Slicing a valley into transverse oscillators

A particle in two dimensions has H = −∇² + V with V = (x²/2 + 3)²(y − x²)² (ħ²/2m = 1). E₀ is its lowest energy. Bound E₀ from below by solving for y at fixed x, and from above by a trial state.

Bounds are rounded outwards (lower ones down, upper ones up). Gaps and percentages come from the rounded numbers as printed.

At fixed x the y oscillator has energy at least x²/2 + 3. So E₀ is at least the lowest level of a particle on the line, for which now V = x²/2 + 3. That confines, though the valley's floor is flat. Its ground state is even, so work on x > 0. For real W(x), integrating ‖ψ′ + Wψ‖² by parts gives H = A†A + U, with A = d/dx + W and U = V + W′ − W² (W(0) = 0 leaves no boundary term). As A†A ≥ 0, E₀ ≥ inf U, and a number lies under U if the difference can be written with no negative term.

With W = ax, U = (1/2 − a²)x² + a + 3, and inf U is largest near a = 0.707. For W = 2x/3,
  W′ = 2/3 and W² = 4x²/9
  U = x²/18 + 11/3
  U − 11/3 = x²/18 ≥ 0
so E₀ ≥ 11/3 > 3.66.

Upper bound, in the plane. Under ψ², let x and y − κx² be independent Gaussians with variances α and β, and means 0. The Gaussian has ⟨H⟩ = 1/(4α) + 1/(4β) + ακ²/β + β(3α²/4 + 3α + 9) + (1 − κ)²(105α⁴/4 + 45α³ + 27α²), and α = 1/5, β = 1/5 and κ = 3/5 give E₀ ≤ 5/4 + 5/4 + 9/25 + 963/500 + 741/3125 = 62789/12500 < 5.03.

So 3.66 ≤ E₀ ≤ 5.03, a gap of 28% of the zero-point energy. Numerically (uncertified) E₀ ≈ 4.831. On the same scale the lower bound misses it by 24%, and the upper by 4.1%. The problem on the line has its level near 3.707, so slicing causes 96% of the best lower bound's miss.